Moment hierarchy for the spin-1/2 Heisenberg model on the Kekulé honeycomb lattice, J = (0.2, 1)

Spins 1/2 sit on the infinite Kekulé honeycomb lattice. Its 2D cell has six sites (A1 to A6), and A6(0,−1) is A6 shifted by (0,−1) cells. Each cell's nine bonds form two symmetry classes:
class 1, J₁ = 0.2: A1–A2, A1–A4, A2–A3, A3–A6, A4–A5, A5–A6 (making hexagons)
class 2, J₂ = 1: A1–A6(0,−1), A2–A5(1,−1), A3–A4(1,0) (making dimers)
H = Σ J Sᵢ·Sⱼ counts each bond once, with ħ = 1. Bound the ground-state energy per site, e.

Bounds and proved ranges are rounded outwards (lower ends down, upper ends up), and a tiny safety margin can shift even round values. Gaps and percentages come from the printed numbers.

Let c₁, c₂ be the means of ⟨S·S⟩ over each class. Then e = 0.2 c₁ + 0.5 c₂. Squares give a first bound. Their four-spin terms cancel by S×S = iS, and an unbonded pair is given its extreme S·S.
Let S be A1's spin, and L₁ the sum over A2, A4 and L₂ the spin of A6(0,−1). For U = −1.6 S − 0.1 L₁ − 0.5 L₂ + iS×(0.2 L₁ + L₂) and V = 0.8 + S·(0.2 L₁ + L₂),
  0 ≤ U†·U + V² = 2.56 + 1.2 S·L₁ + 4.4 S·L₂ + 0.04 L₁² + 0.4 L₁·L₂ + L₂².
On average S·L₁ = 2c₁, S·L₂ = c₂, L₁² ≤ 2, L₁·L₂ ≤ 0.5 and L₂² = 0.75, so 2.4 c₁ + 4.4 c₂ ≥ −3.59.
Multiplying by 1/12 gives e ≥ −0.29917 + R, with the remainder R = 0.13334 c₂ (rounded away from zero). Since c₂ ≥ −3/4, R ≥ −0.10001. So e ≥ −0.3992.

Any state bounds e from above. These repeat a unit along the given cell vectors, perhaps with commuting or disjoint gates on top, so that interval arithmetic can evaluate them on the infinite lattice.
optimized unit | repeated by | e ≤
six unentangled spins | (1,0) (0,1) | −0.175 + 10⁻⁶
six spins with 9 commuting gates exp(−iθSᶻSᶻ), one a bond, in local axes | (1,0) (0,1) | −0.375 + 10⁻⁶
one 12-site cluster | (1,0) (1,−2) | −0.3774
one 12-site cluster joined by three 4-site gates | (1,0) (1,−2) | −0.3783

The matrix ⟨P†Q⟩ over any list of operators is positive semidefinite in every state. A ground state averaged over symmetries keeps its energy, so entries can be equated under translations and 12 point operations, and many vanish or coincide by spin symmetries and time reversal. Optimizing over the remaining entries, or moments, is a semidefinite program, whose dual certificate is verified in interval arithmetic. The list is centred on A1, with 1 included, and reach is the sum of an operator's sites' distances from the centre, in bonds. For example, with A1, A2, A6(0,−1) as sites 0 to 2, the matrix's real part, summed over components, includes
P \ Q | S₀ | S₁ | S₂ | iS₀×S₁ | iS₀×S₂
S₀ | 3/4 | c₁ | c₂ | −c₁ | −c₂
S₁ | c₁ | 3/4 | ⟨S₁·S₂⟩ | c₁ | 0
S₂ | c₂ | ⟨S₁·S₂⟩ | 3/4 | 0 | c₂
iS₀×S₁ | −c₁ | c₁ | 0 | 3/8 − (1/2)c₁ | (1/2)⟨S₁·S₂⟩
iS₀×S₂ | −c₂ | 0 | c₂ | (1/2)⟨S₁·S₂⟩ | 3/8 − (1/2)c₂

rung | operators added (how many) | moments | e ≥ | relative gap to −0.3783 | uncertified c₁, c₂ | seconds
1 | Sᵢ to reach 1 (4) | 4 | −0.5251 | 39% | −0.75, −0.75 | <0.1
2 | Sᵢ to reach 7 (85) | 103 | −0.5251 | 39% | −0.75, −0.75 | <0.1
3 | Sᵢ·Sⱼ on bonds to reach 9 (57) | 195 | −0.4035 | 6.7% | −0.26, −0.70 | 0.1
4 | Sᵢ×Sⱼ on bonds to reach 9 (57) | 379 | −0.3795 | 0.32% | −0.05, −0.74 | 0.3
5 | rank-2 SᵢSⱼ on bonds to reach 9 (57) | 379 | −0.3795 | 0.32% | −0.05, −0.74 | 0.4
6 | products of spins two steps apart to reach 4 (81) | 1000 | −0.3793 | 0.26% | −0.05, −0.74 | 1
7 | three-spin products to reach 3 (36) | 1394 | −0.3793 | 0.26% | −0.04, −0.74 | 3
8 | Sᵢ·Sⱼ on bonds to reach 15 (144); Sᵢ×Sⱼ on bonds to reach 15 (144); rank-2 SᵢSⱼ on bonds to reach 15 (144); products of spins two steps apart to reach 10 (405); three-spin products to reach 9 (204) | 6055 | −0.3792 | 0.24% | −0.04, −0.74 | 150
Rank 2 is the symmetric traceless part of the tensor product, and pairs two steps apart get all three products. Three-spin products live on connected triples, as Sᵢ(Sⱼ·Sₖ) and Sᵢ·(Sⱼ×Sₖ). The levels of a two-arm star require 2c₁ ≥ −1, but rungs 1 and 2 have −1.50 and −1.50. Rung 3 has −0.52.

Starting from rung 7's −0.3793, each group of operators is either dropped or extended by one shell, and the extensions' gains were used to choose rung 8:
operators | e ≥ if dropped | next reach (how many) | moments | e ≥ if extended
Sᵢ | −0.3794 | 8 (109) | 1545 | −0.3793
Sᵢ·Sⱼ on bonds | −0.3793 | 11 (81) | 1487 | −0.3793
Sᵢ×Sⱼ on bonds | −0.3794 | 11 (81) | 1580 | −0.3793
rank-2 SᵢSⱼ on bonds | −0.3793 | 11 (81) | 1673 | −0.3793
products of spins two steps apart | −0.3793 | 6 (162) | 1793 | −0.3793
three-spin products | −0.3793 | 5 (48) | 1552 | −0.3793

Rung 8 raises the −0.3992 worked out above to −0.3792, with a separate certificate that isn't printed. So −0.3792 ≤ e ≤ −0.3783. Quantum Monte Carlo on 864 sites at temperature 1/40 gives an uncertified −0.3792 ± 0.0001. Minimizing and maximizing a mean under rung 7 and e ≤ −0.3783 bounds it too.
symmetry-averaged mean | rung 8, uncertified | best trial state | proved range
c₁ | −0.045 | −0.035 | −0.068 to −0.023
c₂ | −0.741 | −0.743 | −0.748 to −0.729
S·S on A1–A3 (2 steps) | 0.004 | not run | −0.016 to 0.025
S·S on A1–A3(−1,0) (2 steps) | 0.042 | not run | 0.022 to 0.061
S·S on A1–A6 (3 steps) | −0.001 | not run | −0.030 to 0.028
S·S on A1–A2(−1,0) (3 steps) | −0.043 | not run | −0.065 to −0.022
S·S on A1–A1(1,0) (4 steps) | 0.004 | not run | not run

At other values of J₁, rung 7 and a state with commuting gates, its repeating unit and angles chosen afresh for each row, give these bounds, beside the rung's uncertified means:
J₁ | e ≥ | e ≤ | relative gap | c₁ | c₂ | S·S on A1–A3
−0.4 | −0.3879 | −0.3749 | 3.5% | 0.06 | −0.73 | 0.01
−0.2 | −0.3785 | −0.3749 | 0.96% | 0.03 | −0.74 | 0.002
0 | −0.3751 | −0.3749 | 0.053% | 0.00 | −0.75 | 0.00
0.4 | −0.3951 | −0.3749 | 5.4% | −0.12 | −0.69 | 0.04
0.6 | −0.4338 | −0.3991 | 8.7% | −0.26 | −0.56 | 0.12
1 | −0.5660 | −0.5191 | 9.0% | −0.38 | −0.38 | 0.19